CH⁶⁺ at a bond length of 0.25: bounding the mean of (2z² − x² − y²)/2 from both sides by a moment bootstrap

An electron moves around two fixed nuclei on the z axis: A, of charge 6, at z = −0.125, and B, of charge 1, at z = 0.125. Its distances are a from A and b from B. E is the ground-state energy. In atomic units, without the constant Coulomb energy between A and B,
  H = −∇²/2 + V, with V = −6/a − 1/b.
Take it as known from a trial state that E ≤ −21.6234. The trial state's other means are not bounds, however. The task is to bound the mean of (2z² − x² − y²)/2 in the exact state, without a basis set.

Use the prolate spheroidal coordinates λ = 4(a + b) and μ = 4(a − b), and let p = λ² − μ², so that λ ≥ 1, −1 ≤ μ ≤ 1 and V = 40μ/p − 56λ/p. The lowest state is unique and has no nodes, so it is a function of λ and μ. With Δ = ∇²,
  |∇λ|² = 64(λ² − 1)/p, |∇μ|² = 64(1 − μ²)/p, ∇λ·∇μ = 0, Δλ = 128λ/p, Δμ = −128μ/p.
The quantity to bound is the mean of O = 1/128 − λ²/128 − μ²/128 + 3λ²μ²/128. In the trial state, which comes from a large variational calculation, this mean is about 0.0127 (computed).

Let ψ be the lowest state, ⟨X⟩ the mean of X with weight |ψ|², and g = ∇ ln ψ. For any function f, ⟨f(H − E)⟩ = 0, which after integrating by parts reads
  ⟨f|g|²/2 + f(V − E) − Δf/4⟩ = 0.
For any vector field Y, integrating by parts gives
  ⟨Y·g + div Y/2⟩ = 0,
where div(h∇v) = ∇h·∇v + hΔv. Here Y and ∇f must stay bounded near the charges, have no jumps, and grow at most like a power, so that no boundary term is left. The bootstrap keeps a few of these identities, forgets that they come from a wave function, and allows any probability distribution of the configuration and of g that satisfies them. The bound is the most extreme mean of any allowed distribution. An identity that this distribution already satisfies can't improve it alone. One that it violates may not either, if other distributions tie with it. To prove a bound, add the identities with multipliers, so that f and Y become sums. Completing the square in g gives
  ⟨f(V − E) − Δf/4 + div Y/2 − |Y|²/(2f)⟩ ≤ 0, provided that f ≥ 0.
As f ≥ 0, this stays true with E raised to −21.6234. Call the function in these brackets U. Then if O + U ≥ C everywhere, ⟨O⟩ ≥ C, and if O − U ≤ C everywhere, ⟨O⟩ ≤ C. “Proved” means that this was verified rigorously for all configurations by Bernstein subdivision. Proved bounds are rounded outwards. Limits are for ε → 0⁺, and a vanishing probability can still add to a mean that is large there. The distributions are rounded, so they meet even the kept identities only to within about 3% of their terms.

Each round scans a list of 26 simple identities for single additions, taking each f with its matching Y. It also looks for groups, by adding all the identities up to some degree and, if they gain, dropping the least useful in turn. It sets aside additions that gain too little, are numerically doubtful, or would bring more than 6 new identities or 14 in all. Of the rest it keeps the one with the largest estimate of ln(old gap/new gap)/(n + 1), even if another has a better bound. Here n is the number of identities added, and the gap is to the trial state's mean of O. Any other additions shown are picked afterwards, and only if their bounds are worse and don't nearly tie. The tests on the distributions also come afterwards, and play no part in the choice.

First the lower bound. Start with (1) and (2):
  (1) f = 1: ⟨|g|²⟩/2 + 40⟨μ/p⟩ − 56⟨λ/p⟩ − E = 0.
  (2) Y = ∇λ: ⟨∇λ·g⟩ + 64⟨λ/p⟩ = 0.
No bound is found with these alone, so the search first adds (3) and (4):
  (3) f = λ³: ⟨λ³|g|²⟩/2 + 96⟨λ/p⟩ − 192⟨λ³/p⟩ − 56⟨λ⁴/p⟩ + 40⟨λ³μ/p⟩ − E⟨λ³⟩ = 0.
  (4) Y = λ³∇λ: ⟨λ³∇λ·g⟩ + 160⟨λ⁴/p⟩ − 96⟨λ²/p⟩ = 0.
With f = 0.00019λ³ − 0.00003 and Y = (0.0004 + 0.00015λ³)∇λ, ⟨O⟩ ≥ −0.054 is proved.

Round 1. Some of the candidate identities:
  (5) Y = ∇μ: ⟨∇μ·g⟩ − 64⟨μ/p⟩ = 0.
  (6) f = μ: ⟨μ|g|²⟩/2 + 32⟨μ/p⟩ − 56⟨λμ/p⟩ + 40⟨μ²/p⟩ − E⟨μ⟩ = 0.
  (7) Y = μ∇λ: ⟨μ∇λ·g⟩ + 64⟨λμ/p⟩ = 0.
  (8) Y = λμ²∇λ: ⟨λμ²∇λ·g⟩ + 96⟨λ²μ²/p⟩ − 32⟨μ²/p⟩ = 0.
  (9) Y = λ∇λ: ⟨λ∇λ·g⟩ + 96⟨λ²/p⟩ − 32⟨1/p⟩ = 0.
Adding identities to those kept so far would give (computed):
  (5): ⟨O⟩ ≥ −0.048
  (6) and (7): ⟨O⟩ ≥ −0.049
  (8): ⟨O⟩ ≥ −0.034
  (9): ⟨O⟩ ≥ −0.047
Keep (8). With f = 0.0005 + 0.000171λ³ and Y = (0.00003 + 0.00014λ³ + 0.0011λμ²)∇λ, ⟨O⟩ ≥ −0.035 is proved.
The allowed distribution with the smallest ⟨O⟩ is about this one (computed), which no wave function has:
  probability 0.791 at λ = 2.64, μ = −0.08 (0.32 from A), with g = −0.72∇λ
  probability 0.17 at λ = 1, μ = −0.46 (between A and B, 0.068 from A), with g = −0.6∇λ
  probability 0.039 at λ = 1.9, μ = −1 (on the axis, 0.11 from A), with g = −1.84∇λ
  probability 4.6ε³ at λ = 1/ε + 1, μ = 1 (far away, on the axis, on the side of B), with g = −0.819∇λ
  probability 0.044ε at λ = 1, μ = ε − 1 (at A), with g = −1.89∇λ

Round 2. Some of the candidate identities, tested on this distribution with E = −21.6234:
  (10) Y = μ∇μ: ⟨μ∇μ·g⟩ + 32⟨1/p⟩ − 96⟨μ²/p⟩ = 0.
    Here the left side is 0 + 11.7 − 8.0 ≈ 3.7.
  (5) as above.
    Here the left side is 0 + 9.29 ≈ 9.29.
  (7) as above.
    Here the left side is 7.1 − 11.1 ≈ −4.0.
Adding identities to those kept so far would give (computed):
  (10): no gain (meaning under about 1% of what is left to gain)
  (5): ⟨O⟩ ≥ −0.016
  (7): ⟨O⟩ ≥ −0.032
Keep (5). With f = 0.0136 + 0.00014λ³ and Y = (0.01004 + 0.000114λ³ + 0.0021λμ²)∇λ + 0.0086∇μ, ⟨O⟩ ≥ −0.018 is proved.
The allowed distribution with the smallest ⟨O⟩ is about this one (computed), which no wave function has:
  probability 0.48 at λ = 2.82, μ = −0.08 (0.34 from A), with g = −0.755∇λ − 0.514∇μ
  probability 0.42 at λ = 1.8, μ = −0.05 (0.22 from A), with g = −0.743∇λ − 0.597∇μ
  probability 0.1 at λ = 3.2, μ = −1 (on the axis, 0.28 from A), with g = −1.13∇λ − 0.473∇μ
  probability 2.9ε³ at λ = 1/ε + 1, μ = 0 (far away, in the midplane), with g = −0.814∇λ
  probability 0.29ε at λ = 1, μ = ε − 1 (at A), with g = −0.892∇λ − 0.626∇μ
  probability 0.12ε at λ = 1 + ε, μ = 1 (at B), with g = −0.892∇λ − 0.626∇μ

Round 3. Some of the candidate identities, tested on this distribution with E = −21.6234:
  (7) as above.
    Here the left side is 9.55 − 9.28 ≈ 0.27.
  (6) as above.
    Here the left side is −5.07 − 3.43 + 8.12 + 8.66 − 3.45 ≈ 4.83.
  (11) Y = μ²∇λ: ⟨μ²∇λ·g⟩ + 64⟨λμ²/p⟩ = 0.
    Here the left side is −7.4 + 15.4 ≈ 8.0.
  (12) f = λ: ⟨λ|g|²⟩/2 − 32⟨λ/p⟩ − 56⟨λ²/p⟩ + 40⟨λμ/p⟩ − E⟨λ⟩ = 0.
    Here the left side is 48.0 − 20.6 − 68.1 − 5.8 + 52.5 ≈ 6.0.
  (9) as above.
    Here the left side is −105 + 117 − 13 ≈ −1.
Adding identities to those kept so far would give (computed):
  (7): no gain
  (6) and (7): ⟨O⟩ ≥ −0.0107
  (11): ⟨O⟩ ≥ −0.0082
  (9) and (12): ⟨O⟩ ≥ −0.0115
Keep (11). With f = 0.0223 + 0.000107λ³ and Y = (0.0165 + 0.0016μ² + 0.00008λ³ + 0.0016λμ²)∇λ + 0.014∇μ, ⟨O⟩ ≥ −0.009 is proved.
The allowed distribution with the smallest ⟨O⟩ is about this one (computed), which no wave function has:
  probability 0.54 at λ = 1.63, μ = −0.06 (0.20 from A), with g = −0.741∇λ − 0.615∇μ
  probability 0.3 at λ = 2.24, μ = −1 (on the axis, 0.16 from A), with g = −0.961∇λ − 0.596∇μ
  probability 0.16 at λ = 4.5, μ = −0.1 (0.55 from A), with g = −0.745∇λ − 0.437∇μ
  probability 0.16ε at λ = 1, μ = ε − 1 (at A), with g = −0.883∇λ − 0.625∇μ
  probability 0.076ε at λ = 1 + ε, μ = 1 (at B), with g = −0.883∇λ − 0.625∇μ

Round 4. Some of the candidate identities, tested on this distribution with E = −21.6234:
  (10) as above.
    Here the left side is 0.5 + 12.9 − 18.6 ≈ −5.2.
  (13) Y = λ∇μ: ⟨λ∇μ·g⟩ − 64⟨λμ/p⟩ = 0.
    Here the left side is −14.0 + 14.9 ≈ 0.9.
  (14) Y = μ²∇μ: ⟨μ²∇μ·g⟩ + 64⟨μ/p⟩ − 128⟨μ³/p⟩ = 0.
    Here the left side is −0.03 − 8.3 + 14.9 ≈ 6.6.
  (15) f = λμ²: ⟨λμ²|g|²⟩/2 − 32⟨λ/p⟩ + 64⟨λμ²/p⟩ − 56⟨λ²μ²/p⟩ + 40⟨λμ³/p⟩ − E⟨λμ²⟩ = 0.
    Here the left side is 20.0 − 20.9 + 18.4 − 27.8 − 8.4 + 14.8 ≈ −3.9.
  (16) f = μ²: ⟨μ²|g|²⟩/2 − 32⟨1/p⟩ + 96⟨μ²/p⟩ − 56⟨λμ²/p⟩ + 40⟨μ³/p⟩ − E⟨μ²⟩ = 0.
    Here the left side is 8.9 − 12.9 + 18.6 − 16.1 − 4.7 + 6.6 ≈ 0.4.
  (17) f = λμ: ⟨λμ|g|²⟩/2 + 40⟨λμ²/p⟩ − 56⟨λ²μ/p⟩ − E⟨λμ⟩ = 0.
    Here the left side is −21.9 + 11.5 + 26.0 − 17.2 ≈ −1.6.
  (18) Y = λμ∇λ: ⟨λμ∇λ·g⟩ + 96⟨λ²μ/p⟩ − 32⟨μ/p⟩ = 0.
    Here the left side is 46.2 − 44.7 + 4.1 ≈ 5.6.
  (19) Y = λ²μ∇μ: ⟨λ²μ∇μ·g⟩ + 32⟨λ²/p⟩ − 96⟨λ²μ²/p⟩ = 0.
    Here the left side is 1.7 + 38.2 − 47.6 ≈ −7.7.
  (6) as above.
    Here the left side is −9.6 − 4.1 + 13.0 + 7.7 − 7.5 ≈ −0.5.
  (7) as above.
    Here the left side is 20.1 − 14.9 ≈ 5.2.
Adding identities to those kept so far would give (computed):
  (16): no gain
  (13): no gain
  (17) and (18): ⟨O⟩ ≥ −0.0068
  (10), (13), (14), (15) and (19): ⟨O⟩ ≥ 0.0072
  (6) and (7): ⟨O⟩ ≥ −0.0040
Keep (10), (13), (14), (15) and (19). Leaving one of them out would give, for example (computed):
  (10), (13), (14) and (15) alone: ⟨O⟩ ≥ 0.0043
  (10), (13), (14) and (19) alone: ⟨O⟩ ≥ −0.0024
With f = 0.07671 + 0.000134λ³ − 0.0044λμ² and Y = (0.06214 − 0.0083μ² + 0.00011λ³ − 0.00016λμ²)∇λ + (0.0524 − 0.0018λ − 0.0134μ − 0.0056μ² + 0.001λ²μ)∇μ, ⟨O⟩ ≥ 0.007 is proved.

Now the upper bound. Start with (1) and (2).
No bound is found with these alone, so the search first adds (3) and (4).
With f = 0.0003λ³ − 0.0002 and Y = (0.0004 + 0.0002λ³)∇λ, ⟨O⟩ ≤ 0.19 is proved.

Round 1. Adding identities to those kept so far would give (computed):
  (9): ⟨O⟩ ≤ 0.156
  (9) and (12): ⟨O⟩ ≤ 0.153
  (5): ⟨O⟩ ≤ 0.181
  (10): ⟨O⟩ ≤ 0.150
  (19): ⟨O⟩ ≤ 0.081
Keep (19). With f = 0.001 + 0.00026λ³ and Y = (0.001 + 0.0002λ³)∇λ − 0.0016λ²μ∇μ, ⟨O⟩ ≤ 0.083 is proved.

Round 2. Adding identities to those kept so far would give (computed):
  (6) and (7): ⟨O⟩ ≤ 0.072
  (5) and (6): ⟨O⟩ ≤ 0.064
Keep (5) and (6). Leaving one of them out would give, for example (computed):
  (6) alone: ⟨O⟩ ≤ 0.073
  (5) alone: ⟨O⟩ ≤ 0.073
With f = 0.0103 − 0.0014μ + 0.00026λ³ and Y = (0.009 + 0.0002λ³)∇λ + (0.007 − 0.0015λ²μ)∇μ, ⟨O⟩ ≤ 0.067 is proved.
The allowed distribution with the largest ⟨O⟩ is about this one (computed), which no wave function has:
  probability 0.76 at λ = 1.69, μ = −0.51 (0.15 from A), with g = −0.812∇λ − 0.749∇μ
  probability 0.13 at λ = 4.4, μ = −1 (on the axis, 0.43 from A), with g = −0.769∇λ − 1.06∇μ
  probability 0.11 at λ = 3.7, μ = 1 (on the axis, 0.34 from B), with g = −0.867∇λ + 0.613∇μ
  probability 0.08ε at λ = 1, μ = ε − 1 (at A), with g = −0.769∇λ − 0.711∇μ
  probability 0.051ε at λ = 1 + ε, μ = 1 (at B), with g = −∇λ − 0.6∇μ

Round 3. Some of the candidate identities, tested on this distribution with E = −21.6234:
  (8) as above.
    Here the left side is −63.1 + 51.7 − 5.0 ≈ −16.4.
  (10) as above.
    Here the left side is 5.3 + 12.0 − 15.1 ≈ 2.2.
  (12) as above.
    Here the left side is 46.6 − 20.0 − 64.8 − 10.6 + 48.9 ≈ 0.1.
  (9) as above.
    Here the left side is −98 + 111 − 12 ≈ 1.
Adding identities to those kept so far would give (computed):
  (8): ⟨O⟩ ≤ 0.055
  (10): ⟨O⟩ ≤ 0.063
  (9) and (12): ⟨O⟩ ≤ 0.062
Keep (8). With f = 0.00536 − 0.0014μ + 0.000176λ³ and Y = (0.00546 + 0.00014λ³ − 0.0009λμ²)∇λ + (0.004 − 0.0013λ²μ)∇μ, ⟨O⟩ ≤ 0.058 is proved.
The allowed distribution with the largest ⟨O⟩ is about this one (computed), which no wave function has:
  probability 0.841 at λ = 1.83, μ = −0.62 (0.15 from A), with g = −0.778∇λ − 0.917∇μ
  probability 0.07 at λ = 4.3, μ = 1 (on the axis, 0.41 from B), with g = −0.709∇λ + 1.12∇μ
  probability 0.049 at λ = 1.4, μ = 1 (on the axis, 0.050 from B), with g = −1.03∇λ − 0.327∇μ
  probability 0.04 at λ = 6.4, μ = −1 (on the axis, 0.68 from A), with g = −0.688∇λ − 1.08∇μ
  probability 0.066ε at λ = 1, μ = ε − 1 (at A), with g = −0.678∇λ − 0.764∇μ

Round 4. Some of the candidate identities, tested on this distribution with E = −21.6234:
  (7) as above.
    Here the left side is 15.9 − 17.4 ≈ −1.5.
  (10) as above.
    Here the left side is 6.4 + 11.9 − 19.0 ≈ −0.7.
  (13) as above.
    Here the left side is −18.8 + 17.4 ≈ −1.4.
  (12) as above.
    Here the left side is 43.3 − 20.7 − 67.1 − 10.9 + 46.8 ≈ −8.6.
Adding identities to those kept so far would give (computed):
  (10): no gain
  (7): no gain
  (7), (10), (12) and (13): ⟨O⟩ ≤ 0.033
Keep (7), (10), (12) and (13). Leaving one of them out would give, for example (computed):
  (7), (10) and (13) alone: ⟨O⟩ ≤ 0.053
  (7), (10) and (12) alone: ⟨O⟩ ≤ 0.036
With f = 0.03019 − 0.0024λ − 0.0097μ + 0.000211λ³ and Y = (0.0224 − 0.0068μ + 0.00017λ³ − 0.0025λμ²)∇λ + (0.016 − 0.0015λ − 0.009μ − 0.00084λ²μ)∇μ, ⟨O⟩ ≤ 0.034 is proved.

Together, 0.007 ≤ ⟨O⟩ ≤ 0.034.